The spin of five strongly repelling electrons on a seven-site cluster with 12 bonds

The seven sites have one orbital each, and the 12 bonds are 1–2–…–7, 1–7, 2–5, 2–7, 3–6, 4–7 and 5–7. The Hamiltonian is H = −t Σ hᵢⱼ + U Σ nᵢ↑nᵢ↓, where hᵢⱼ = Σσ (c†ᵢσ cⱼσ + h.c.) hops along a bond. Here t = −1, so energies are in units of |t|.

This finite Hubbard model holds five electrons, and E(S) is its lowest energy with total spin S. Which spin does the ground state have at large U, and from which U on can that be proved?

Each U that suffices for the proof is rounded up, as are bounds marked ≤. Ratios come from the printed numbers.

The one-electron levels are −2.72106, −1.54385, −0.52257, 0, 0.28351, 0.88891 and 3.61507. The fully polarized state fills the lowest five, for an energy of −4.5040 at any U. Let T be the hopping, P project on states with no doubly occupied site, and Q = 1 − P. At U = ∞ only PTP is left.

S | multiplets in P | in Q | lowest of T | lowest of PTP
1/2 | 105 | 385 | −9.0524 | −4.76727
3/2 | 84 | 140 | −7.5085 | −4.79060
5/2 | 21 | 0 | −4.5040 | −4.50398

The quartet wins at U = ∞, and since that state feels no repulsion, its energy E* ≈ −4.79060 is an upper bound at every U. For another spin, let γ be the height of PTP above E*, and κ the depth of T below E*, so that Q(H − E*)Q ≥ U − κ. With B = QTP, the Schur complement shows that this spin lies above E* once U > κ + ‖B(PTP − E*)⁻¹B†‖, and more crudely once U > κ + ‖B‖²/γ. For S = 1/2 the crude value is about 4.2618 + 22.61/0.02333. Keeping all of QHQ gives the exact U at which the spin passes E*. Each value is rounded up and verified (0.1 s in all), and covers every larger U. S = 5/2 has no states in Q, and stays above E*.

S | κ | γ | ‖B‖² | U that suffices: crude | with the resolvent | with all of QHQ
1/2 | 4.2618 | 0.02333 | 22.61 | 974 | 328 | 321

So the ground state is a quartet for every U ≥ 321. The crude test asks for 3.0 times that, and the resolvent for 1.02 times. The quartet's own energy is lower at finite U, and an upper bound found at one U holds for all smaller U. Using it in place of E* extends the proof a step at a time.

from U | E(3/2) ≤ | first other spin to reach it | proved down to U
321 | −4.8108 | 1/2 | 172
172 | −4.8282 | 1/2 | 123
123 | −4.8432 | 1/2 | 98.4
98.4 | −4.8563 | 1/2 | 83.9
83.9 | −4.8676 | 1/2 | 74.4
74.4 | −4.8773 | 1/2 | 67.8
67.8 | −4.8857 | 1/2 | 63
63 | −4.8929 | 1/2 | 59.4

Together these prove S = 3/2 for all U ≥ 59.4, where we stop. Uncertified values of E(S) − E*, for the spins that depend on U, are:

U | S = 1/2 | S = 3/2
10 | −0.726 | −0.605
20 | −0.348 | −0.316
50 | −0.126 | −0.129
100 | −0.051 | −0.065
200 | −0.014 | −0.032
500 | 0.008 | −0.013
1000 | 0.016 | −0.006

Other electron numbers N < 7 go the same way.

N | E* | other S | κ | γ | ‖B‖² | U with the resolvent | with all of QHQ
2 | −4.4724 (S = 0) | 1 | −0.2075 | 0.2075 | 0.00 | 0 | 0
3 | −5.5718 (S = 1/2) | 3/2 | −0.7843 | 0.7843 | 0.00 | 0 | 0
4 | −5.5590 (S = 1) | 0 | 2.9708 | 0.0996 | 21.00 | 97 | 91.3
4 | the same | 2 | −0.7715 | 0.7715 | 0.00 | 0 | 0
6 | −3.6151 (S = 3) | 0 | 5.9599 | 0.5607 | 25.99 | 26.6 | 19.4
6 | the same | 1 | 5.4373 | 0.3414 | 23.25 | 35.2 | 29
6 | the same | 2 | 3.6099 | 0.1003 | 16.68 | 41.4 | 36.6